Beyond T2 with three-electron density matrices: singlet ScF, (6e, 8o)

The bond length is set to 1.78 Å. H is the Coulomb Hamiltonian of 6 electrons in the 8 natural orbitals of a ¹A₁ CASSCF/cc-pVTZ solution, with 12 inner orbitals (8 a₁, 2 b₁, 2 b₂) kept full. This finite model is defined by its integrals in double precision, and its lower bounds say nothing about the continuum.

Orbitals (C2v labels; main atomic weights; outer means beyond the valence shells):
1 (a₁): σ on F; F 2p 83%, Sc 3d 10%
2 (b₁), 3 (b₂): F 2pπ
4 (b₁), 5 (b₂): outer F pπ
6 (a₁): partly outer F pσ
7 (a₁), 8 (a₂): outer F dδ

The determinant Φ with occupations |22200000⟩ lies at −859.2874 hartree. E is H's lowest singlet eigenvalue, in millihartree (mEh) from there, and −E will be called the correlation energy. How much of the gap that the two-electron conditions leave do the four three-electron conditions close, and which of them matter?

Energy bounds are rounded outwards (lower ones down, upper ones up). The gaps and percentages that follow come from the printed numbers, except the last sentence's shares, which are rounded to add up to 100%.

⟨H⟩ is linear in the one- and two-electron density matrices (the moments), so its minimum under conditions that every state obeys is a lower bound, here certified in interval arithmetic. The minimizing moments are called the optimum. With annihilators a, occupations n = a†a and their total N, ⟨B†B⟩ ≥ 0 for any linear combination B of monomials aa (D), a†a† (Q) or a†a (G). For aaa (T1) or a†aa (T2), the three-electron terms cancel in ⟨B†B + BB†⟩ ≥ 0. The moments are spin-invariant, and obey the sum rules ⟨X(N − 6)⟩ = ⟨XS_z⟩ = 0 for X = 1 or a†a.

Full CI (318 ¹A₁ functions) gives a state Ψ with the leading weights |22200000⟩ 0.968, |21111000⟩ 0.0062, |11210100⟩ 0.0058, |12101100⟩ 0.0058, |02200200⟩ 0.0036, |20220000⟩ 0.0035. Ψ proves E ≤ −124.3507 and is numerically exact, so a lower bound's gap to that is its own slack. With two-electron moments alone:
conditions | E ≥ | gap | gap over −E | seconds
DQG | −128.79 | 4.4393 | 3.6% | 0.1
DQG+T1 | −127.66 | 3.3093 | 2.7% | 0.3
DQG+T1+T2 | −124.625 | 0.2743 | 0.22% | 1.9

T1 and T2 each ask only that a sum of two squares be positive. With three-electron moments as further unknowns, each square can be held positive alone: ⟨B†B⟩ ≥ 0 for B of type aaa (D3) and a†a†a† (Q3), which add up to T1, and a†aa (E3) and a†a†a (F3), which add up to T2. The sum rules, now also with X = a†a†aa, tie the 20 electron triples to the 15 pairs. The unknowns grow from 319 to 4,361, and the new conditions are matrices of these sizes, by spatial symmetry.
operators | a₁ | a₂ | b₁ | b₂
D3, Q3, spin 1/2 | 43 | 41 | 42 | 42
D3, Q3, spin 3/2 | 11 | 17 | 14 | 14
E3, F3, spin 1/2 | 132 | 124 | 128 | 128
E3, F3, spin 3/2 | 54 | 58 | 56 | 56

Each line below adds some of them to DQG+T1+T2. An eigenvalue is the least value of a condition's mean square over B with coefficients of norm 1, and the last column has those below −10⁻⁵ of the conditions left out, at the optimum found. That optimum is uncertified. Its three-electron moments do not enter ⟨H⟩ and need not be unique, so one violated inequality can sometimes be mended at no cost, even where the whole condition cannot.
added | E ≥ | gap over −E | share of the DQG+T1+T2 gap closed | seconds | eigenvalues
D3 and Q3 | −124.625 | 0.22% | 0% | 46 | E3 −0.0020, F3 −0.0021
E3 | −124.3628 | 0.0097% | 96% | 56 | Q3 −0.00002, F3 −0.00006
F3 | −124.3925 | 0.034% | 85% | 51 | D3 −0.00032, E3 −0.00063
E3 and F3 | −124.3574 | 0.0054% | 98% | 60 | –
all four | −124.3571 | 0.0051% | 98% | 67 | –

With D3 and Q3, the optimum violates F3, for example on orbitals 1 [σ on F], 2, 3 [F 2pπ] and 7, 8 [outer F dδ]. Take B₁ = a†₁↓a†₃↑a₈↓ and B₂ = a†₁↓a†₂↑a₇↓.
rounded mean of | Ψ | optimum
B₁†B₁ = (1−n₁↓)(1−n₃↑)n₈↓ = n₈↓ − n₁↓n₈↓ − n₃↑n₈↓ + n₁↓n₃↑n₈↓ | 0.00001 | 0.00000
B₂†B₂ = (1−n₁↓)(1−n₂↑)n₇↓ | 0.00001 | 0.00000
B₁†B₂ = −(1−n₁↓)a†₂↑a†₈↓a₇↓a₃↑ | 0.00000 | 0.00004
In the last column B₁ has a mean square of about zero, which by Cauchy–Schwarz leaves no room for such a cross term. For B = B₁ − B₂, ⟨B†B⟩ = 0.00000 + 0.00000 − 2×0.00004 = −0.00008, against 0.00002 in Ψ. T2 lets this pass, because the optimum's ⟨BB†⟩ is about 2.0, which makes up for it. Imposing this 2×2 block alone gains next to nothing.

With F3, the optimum violates E3, for example on orbitals 4, 5 [outer F pπ], 6 [partly outer F pσ] and 7, 8 [outer F dδ]. Take B₁ = a†₆↓a₇↑a₄↓ and B₂ = a†₈↑a₇↑a₅↑.
rounded mean of | Ψ | optimum
B₁†B₁ = n₄↓(1−n₆↓)n₇↑ = n₄↓n₇↑ − n₄↓n₆↓n₇↑ | 0.00001 | 0.00001
B₂†B₂ = n₅↑n₇↑(1−n₈↑) | 0.00000 | 0.00000
B₁†B₂ = −n₇↑a†₄↓a†₈↑a₆↓a₅↑ | 0.00000 | −0.00008
In the last column B₂ has a mean square of about zero, which by Cauchy–Schwarz leaves no room for such a cross term. For B = B₁ + B₂, ⟨B†B⟩ = 0.00001 + 0.00000 − 2×0.00008 = −0.00015, against 0.00001 in Ψ. T2 lets this pass, because the optimum's ⟨BB†⟩ is about 0.010, which makes up for it. Imposing this 2×2 block alone gains next to nothing.

The optima can be compared with Ψ. In this selection, n with no arrow counts both spins, and S is an orbital's spin.
rounded mean of | Ψ | all four | DQG+T1+T2 | DQG
n₁ | 1.980 | 1.980 | 1.980 | 1.977
n₂, n₃ | 1.977 | 1.977 | 1.977 | 1.976
n₄, n₅, n₆ | 0.020 | 0.020 | 0.020 | 0.021
n₇, n₈ | 0.003 | 0.003 | 0.003 | 0.003
a†₆↑a†₆↓a₁↓a₁↑ | −0.061 | −0.061 | −0.062 | −0.064
a†₄↑a†₄↓a₂↓a₂↑ | −0.060 | −0.060 | −0.061 | −0.063
a†₇↑a†₇↓a₂↓a₂↑ | −0.018 | −0.018 | −0.018 | −0.024
S₂·S₄ | −0.009 | −0.009 | −0.009 | −0.008
S₁·S₆ | −0.008 | −0.008 | −0.008 | −0.008

So −124.3571 ≤ E ≤ −124.3507. The three-electron conditions divide the gap by about 0.2743/0.0064 = 43, for 35 times the run time. What is left is the sum of the certificate's squares in Ψ. In the one found, before rounding, E3 holds 81%, F3 holds 14% and D3 holds 5%.